Is the CCSD density matrix that of any state? SiO₂ with Si–O1 at 3 Å, (12e, 10o)

The model geometry is linear, with these bond lengths in Å: each Si–O 1.52. From there Si–O1 is set to 3 Å, the pieces moving rigidly. H is the Coulomb Hamiltonian of 12 electrons in the 10 natural orbitals of a ¹A₁ CASSCF/cc-pVDZ solution, with 9 inner orbitals (7 a₁, 1 b₁, 1 b₂) kept full. This finite model is defined by its integrals in double precision, and its lower bounds say nothing about the continuum.

Orbitals (C2v labels; main atomic weights):
1 (a₁): σ on Si; Si 3s 84%, Si 3p 13%
2 (a₁): σ(Si–O2); O2 2p 73%, Si 3p 19%
3 (b₁), 4 (b₂): π(Si–O2); O2 2p 79%, Si 3p 20%
5 (b₁), 6 (b₂): O1 2pπ
7 (a₁): O1 2pσ
8 (b₁), 9 (b₂): π*(Si–O2); Si 3p 62%, O2 2p 19%, non-valence 19%
10 (a₁): σ*(Si–O2); Si 3p 42%, O2 2p 11%, non-valence 26%

The determinant Φ with occupations |2222220000⟩ lies at −438.4537 hartree. E is H's lowest singlet eigenvalue, in millihartree (mEh) from there, and −E will be called the correlation energy. Which positivity conditions do the CCSD moments break, and does that take the CCSD energy below E?

Energy bounds are rounded outwards (lower ones down, upper ones up), and the Hartree–Fock, MP2, CCSD and CCSD(T) energies towards E. The bounds' gaps, and the percentages that follow, come from the printed numbers.

⟨H⟩ is linear in the one- and two-electron density matrices (the moments), so its minimum under conditions that every state obeys is a lower bound, here certified in interval arithmetic. The minimizing moments are called the optimum. With annihilators a, occupations n = a†a and their total N, ⟨B†B⟩ ≥ 0 for any linear combination B of monomials aa (D), a†a† (Q) or a†a (G). For aaa (T1) or a†aa (T2), the three-electron terms cancel in ⟨B†B + BB†⟩ ≥ 0. The moments are spin-invariant, and obey the sum rules ⟨X(N − 12)⟩ = ⟨XS_z⟩ = 0 for X = 1 or a†a.

Full CI (3,588 ¹A₁ functions) gives a state Ψ with the leading weights |2222220000⟩ 0.669, |2222202000⟩ 0.135, |2222022000⟩ 0.135, |2211220110⟩ 0.011, |2202220200⟩ 0.0077, |2220220020⟩ 0.0077. Another singlet lies only about 2.3 mEh higher, so an optimum may resemble a mixture of states more than Ψ. Ψ proves E ≤ −163.338 and is numerically exact, so a lower bound's gap to that is its own slack. MP2, CCSD (iterated from the CISD amplitudes) and CCSD(T) are floating-point values for the same H, on the restricted Hartree–Fock solution that Φ relaxes to. Its HOMO–LUMO gap is 0.49 hartree. In mEh from Φ, it lies at −0.359, MP2 at −135.178, CCSD at −160.784 and CCSD(T) at −162.155.

The CCSD moments are symmetrized matrix elements between its left (Λ) and right states. They obey the sum rules and give its energy, but since the two states differ, squares need not be positive. Like the optima, they are uncertified. In this selection, n with no arrow counts both spins, and S is an orbital's spin.
rounded mean of | Ψ | CCSD | DQG+T1+T2 | DQG
n₁ | 1.997 | 1.997 | 1.993 | 1.961
n₂ | 1.973 | 1.975 | 1.970 | 1.961
n₃, n₄ | 1.951 | 1.954 | 1.942 | 1.910
n₅, n₆ | 1.713 | 1.715 | 1.714 | 1.715
n₇ | 0.574 | 0.570 | 0.591 | 0.672
n₈, n₉ | 0.050 | 0.047 | 0.053 | 0.062
n₁₀ | 0.028 | 0.026 | 0.029 | 0.032
a†₇↑a†₇↓a₅↓a₅↑ | −0.320 | −0.319 | −0.310 | −0.273
a†₆↑a†₆↓a₅↓a₅↑ | 0.143 | 0.142 | 0.140 | 0.123
a†₈↑a†₈↓a₃↓a₃↑ | −0.106 | −0.104 | −0.106 | −0.114
S₃·S₈ | −0.016 | −0.015 | −0.015 | −0.011
S₂·S₁₀ | −0.011 | −0.011 | −0.011 | −0.012

An eigenvalue is the least value of a condition's mean square over B with coefficients of norm 1. For the CCSD moments:
condition | eigenvalue | its operator B
D | −0.00021 | 0.70 a₉↓a₈↑ − 0.70 a₉↑a₈↓ + …
Q | −0.00021 | 0.70 a†₃↑a†₄↓ − 0.70 a†₃↓a†₄↑ + …
G | −0.00020 | 0.42 a†₃↑a₈↑ − 0.42 a†₃↓a₈↓ + 0.42 a†₄↑a₉↑ − 0.42 a†₄↓a₉↓ + 0.29 a†₁↑a₇↑ + …
T1 | −0.00011 | 0.57 a₁₀↓a₇↑a₆↑ − 0.57 a₁₀↑a₇↓a₆↑ + 0.54 a₇↓a₇↑a₆↑ + 0.25 a₆↑a₅↓a₅↑ + …
T2 | −0.0055 | 0.68 n₇↓a₇↑ + 0.33 a†₇↓a₅↓a₅↑ + 0.33 a†₇↓a₆↓a₆↑ − 0.18 n₅↑a₇↑ − 0.18 n₅↓a₇↑ + …

CCSD violates D, for example on orbitals 3, 4 [π(Si–O2)] and 8, 9 [π*(Si–O2)]. Take B₁ = a₄↑a₃↑ and B₂ = a₉↑a₈↑.
rounded mean of | Ψ | CCSD
B₁†B₁ = n₃↑n₄↑ | 0.95407 | 0.95580
B₂†B₂ = n₈↑n₉↑ | 0.00352 | 0.00218
B₁†B₂ = a†₃↑a†₄↑a₉↑a₈↑ | −0.04943 | −0.04676
In the last column the cross term's size exceeds the Cauchy–Schwarz limit √(0.95580×0.00218) = 0.04565. For B = B₁ + 18B₂, ⟨B†B⟩ = 0.95580 + 324×0.00218 − 36×0.04676 = −0.02124, against 0.31507 in Ψ.

CCSD violates Q, for example on orbitals 3, 4 [π(Si–O2)] and 8, 9 [π*(Si–O2)]. Take B₁ = a†₈↑a†₉↑ and B₂ = a†₃↑a†₄↑.
rounded mean of | Ψ | CCSD
B₁†B₁ = (1−n₈↑)(1−n₉↑) = 1 − n₈↑ − n₉↑ + n₈↑n₉↑ | 0.95321 | 0.95513
B₂†B₂ = (1−n₃↑)(1−n₄↑) = 1 − n₃↑ − n₄↑ + n₃↑n₄↑ | 0.00349 | 0.00218
B₁†B₂ = a₉↑a₈↑a†₃↑a†₄↑ = a†₃↑a†₄↑a₉↑a₈↑ | −0.04943 | −0.04676
In the last column the cross term's size exceeds the Cauchy–Schwarz limit √(0.95513×0.00218) = 0.04563. For B = B₁ + 18B₂, ⟨B†B⟩ = 0.95513 + 324×0.00218 − 36×0.04676 = −0.02191, against 0.30449 in Ψ.

CCSD violates G, for example on orbitals 3, 4 [π(Si–O2)] and 8, 9 [π*(Si–O2)]. Take B₁ = a†₉↑a₃↓, B₂ = a†₈↑a₄↓ and B₃ = a†₃↑a₉↓.
rounded mean of | Ψ | CCSD
B₁†B₁ = n₃↓(1−n₉↑) = n₃↓ − n₃↓n₉↑ | 0.95638 | 0.95824
B₂†B₂ = n₄↓(1−n₈↑) = n₄↓ − n₄↓n₈↑ | 0.95638 | 0.95824
B₃†B₃ = (1−n₃↑)n₉↓ = n₉↓ − n₃↑n₉↓ | 0.00624 | 0.00496
B₁†B₂ = a†₃↓a₉↑a†₈↑a₄↓ = −a†₃↓a†₈↑a₉↑a₄↓ | 0.00174 | 0.00178
B₁†B₃ = a†₃↓a₉↑a†₃↑a₉↓ = −a†₃↑a†₃↓a₉↓a₉↑ | 0.01253 | 0.01263
B₂†B₃ = a†₄↓a₈↑a†₃↑a₉↓ = −a†₃↑a†₄↓a₉↓a₈↑ | 0.07125 | 0.06893
For B = B₁ + 4B₂ − 52B₃, the last column gives ⟨B†B⟩ = 0.95824 + 16×0.95824 + 2704×0.00496 + 8×0.00178 − 104×0.01263 − 416×0.06893 = −0.27224, against 2.20222 in Ψ.

CCSD violates T1, for example on orbitals 5, 6 [O1 2pπ], 7 [O1 2pσ] and 10 [σ*(Si–O2)]. Take B₁ = a₆↓a₆↑a₅↑, B₂ = a₇↓a₇↑a₅↑ and B₃ = a₁₀↑a₇↓a₅↑ (braces are anticommutators).
rounded mean of | Ψ | CCSD
{B₁†, B₁} = n₅↑n₆↑n₆↓ + (1−n₅↑)(1−n₆↑)(1−n₆↓) = 1 − n₅↑ − n₆↑ − n₆↓ + n₅↑n₆↑ + n₅↑n₆↓ + n₆↑n₆↓ | 0.713223 | 0.715147
{B₂†, B₂} = n₅↑n₇↑n₇↓ + (1−n₅↑)(1−n₇↑)(1−n₇↓) | 0.143393 | 0.142456
{B₃†, B₃} = n₅↑n₇↓n₁₀↑ + (1−n₅↑)(1−n₇↓)(1−n₁₀↑) | 0.002094 | 0.000094
{B₁†, B₂} = [n₅↑ + (1−n₅↑)]a†₆↑a†₆↓a₇↓a₇↑ = a†₆↑a†₆↓a₇↓a₇↑ | −0.319551 | −0.318975
{B₁†, B₃} = [n₅↑ + (1−n₅↑)]a†₆↑a†₆↓a₁₀↑a₇↓ = a†₆↑a†₆↓a₁₀↑a₇↓ | 0.002247 | 0.003075
{B₂†, B₃} = −[n₅↑n₇↓ − (1−n₅↑)(1−n₇↓)]a†₇↑a₁₀↑ = (1 − n₅↑ − n₇↓)a†₇↑a₁₀↑ | −0.000698 | −0.001235
For B = 5B₁ + 11B₂ − 16B₃, the last column gives ⟨B†B + BB†⟩ = 25×0.715147 + 121×0.142456 + 256×0.000094 − 110×0.318975 − 160×0.003075 + 352×0.001235 = −0.004615, against 0.452758 in Ψ.

CCSD violates T2, for example on orbitals 3 [π(Si–O2)], 5, 6 [O1 2pπ] and 7 [O1 2pσ]. Take B₁ = n₃↓a₅↑, B₂ = a†₅↓a₇↓a₇↑, B₃ = n₇↓a₅↑ and B₄ = a†₅↓a₆↓a₆↑, with {B₁†, B₂} = {B₁†, B₄} = {B₃†, B₄} = 0.
rounded mean of | Ψ | CCSD
{B₁†, B₁} = n₃↓n₅↑ + n₃↓(1−n₅↑) = n₃↓ | 0.97529 | 0.97681
{B₂†, B₂} = (1−n₅↓)n₇↑n₇↓ + n₅↓(1−n₇↑)(1−n₇↓) | 0.85595 | 0.85702
{B₃†, B₃} = n₅↑n₇↓ + (1−n₅↑)n₇↓ | 0.28702 | 0.28508
{B₄†, B₄} = (1−n₅↓)n₆↑n₆↓ + n₅↓(1−n₆↑)(1−n₆↓) | 0.28672 | 0.28480
{B₁†, B₃} = n₃↓n₅↑n₇↓ + n₃↓(1−n₅↑)n₇↓ = n₃↓n₇↓ | 0.27991 | 0.28506
{B₂†, B₃} = a†₇↓a₇↓a₅↑a†₇↑a†₇↓a₅↓ = −a†₇↑a†₇↓a₅↓a₅↑ | 0.31955 | 0.31898
{B₂†, B₄} = [(1−n₅↓) + n₅↓]a†₇↑a†₇↓a₆↓a₆↑ = a†₇↑a†₇↓a₆↓a₆↑ | −0.31955 | −0.31898
For B = 3B₁ + 7B₂ − 11B₃ + 8B₄, the last column gives ⟨B†B + BB†⟩ = 9×0.97681 + 49×0.85702 + 121×0.28508 + 64×0.28480 − 66×0.28506 − 154×0.31898 − 112×0.31898 = −0.15549, against 0.32430 in Ψ.

The lower bounds L are:
conditions | L | gap over −E | seconds
DQ | −2761.070 | 1590% | 0.3
DQG | −182.679 | 12% | 0.4
DQG+T1 | −170.402 | 4.3% | 1.0
DQG+T1+T2 | −164.961 | 0.99% | 8.5
Each comes with an identity ⟨H⟩ − L = a sum of squares, which holds for any moments that obey the sum rules. Split by condition, the certificates found give, in mEh:
certificate | moments | D | Q | G | T1 | T2 | rounding | ⟨H⟩ − L
DQ | Ψ | 1315.505 | 1282.226 | – | – | – | 0.001 | 2597.732
DQ | CCSD | 1308.664 | 1291.621 | – | – | – | 0.001 | 2600.286
DQG | Ψ | 3.403 | 2.824 | 13.113 | – | – | 0.001 | 19.341
DQG | CCSD | 3.333 | 2.634 | 15.928 | – | – | 0.000 | 21.895
DQG+T1 | Ψ | 0.296 | 0.697 | 3.609 | 2.461 | – | 0.001 | 7.064
DQG+T1 | CCSD | 0.209 | 0.615 | 6.581 | 2.213 | – | 0.000 | 9.618
DQG+T1+T2 | Ψ | 0.000 | 0.284 | 0.569 | 0.175 | 0.595 | 0.000 | 1.623
DQG+T1+T2 | CCSD | 0.000 | 0.001 | 2.527 | 0.140 | 1.508 | 0.001 | 4.177

CCSD is at least 2.554 mEh above E (about 1.6% of −E), although no state has its moments. CCSD(T) is at least 1.183 mEh above E (about 0.72% of −E). MP2 is at least 28.160 mEh above E (about 17% of −E).